Three strictly correlated electrons in a harmonic wire

On a continuous line, ρ is the density of oscillator levels of unit length, occupied by 1 in n = 0 and 2 in n = 1. Pairs at distance d repel with w = exp(−d/2). V is the least mean repulsion of any plan, a joint distribution of the three positions with density ρ.

Bounds on the repulsion are rounded outwards (lower ones down, upper ones up), but the terms of a sum to the nearest. Gaps come from the printed numbers.

Let N(x) be the mean number to the left of x. For falling, convex w, Seidl's plan is optimal (Colombo, De Pascale and Di Marino): draw t uniformly from (0, 1), and put the electrons where N(x) = t, t + 1 and t + 2. It keeps the count in every interval as steady as whole numbers allow. Here the electrons' territories meet at x = −0.67 and 0.67.

To bound its energy, cut t into K equal slices. Since w is convex, a pair's mean repulsion in a slice is at least w at its mean distance (Jensen), and at most the chord of w there, drawn across all distances that the positions' ranges allow (w at the least, if they are unbounded). For K = 5, with the chords from unrounded positions:
t | ranges of the positions | mean positions | repulsion ≥ | ≤
0 to 0.2 | −∞ to −1.55, −0.67 to −0.45, 0.67 to 0.86 | −1.858, −0.563, 0.764 | 0.52335 + 0.26955 + 0.51505 ≥ 1.307 | 1.491
0.2 to 0.4 | −1.55 to −1.26, −0.45 to −0.17, 0.86 to 1.05 | −1.40, −0.32, 0.95 | 0.5827 + 0.3088 + 0.5299 ≥ 1.421 | 1.434
0.4 to 0.6 | −1.26 to −1.05, −0.17 to 0.17, 1.05 to 1.26 | −1.153, 0.000, 1.153 | 0.5619 + 0.3157 + 0.5619 ≥ 1.439 | 1.452
0.6 to 0.8 | −1.05 to −0.86, 0.17 to 0.45, 1.26 to 1.55 | −0.95, 0.32, 1.40 | 0.5299 + 0.3088 + 0.5827 ≥ 1.421 | 1.434
0.8 to 1 | −0.86 to −0.67, 0.45 to 0.67, 1.55 to ∞ | −0.764, 0.563, 1.858 | 0.51505 + 0.26955 + 0.52335 ≥ 1.307 | 1.491

Averaging over the slices, with the last upper bound standing for V in gap/V:
K | V ≥ | V ≤ | gap/V | time
1 | 1.37 | 2.52 | 83% | <0.01 s
2 | 1.37 | 1.74 | 27% | 0.01 s
5 | 1.3790 | 1.4604 | 5.9% | 0.02 s
20 | 1.3808 | 1.3916 | 0.78% | 0.06 s
100 | 1.38119 | 1.38254 | 0.098% | 0.3 s
500 | 1.381244 | 1.381439 | 0.014% | 1 s

The dual certificate is the Kantorovich potential u, whose slope at x is the leftward force from the other electrons when one is at x. With u(−∞) = 0, uncertified and from unrounded positions:
x | ρ | N(x) | the others | u′ | u
−2 | 0.18 | 0.048 | −0.6, 0.7 | 0.38 | 0.78
−1.5 | 0.59 | 0.229 | −0.4, 0.9 | 0.44 | 0.98
−1 | 1.0 | 0.651 | 0.3, 1.3 | 0.42 | 1.20
−0.5 | 0.88 | 1.159 | −1.6, 0.8 | −0.03 | 1.34
0 | 0.56 | 1.500 | −1.2, 1.2 | 0.00 | 1.33
0.5 | 0.88 | 1.841 | −0.8, 1.6 | 0.03 | 1.34
1 | 1.0 | 2.349 | −1.3, −0.3 | −0.42 | 1.20
1.5 | 0.59 | 2.771 | −0.9, 0.4 | −0.44 | 0.98
2 | 0.18 | 2.952 | −0.7, 0.6 | −0.38 | 0.78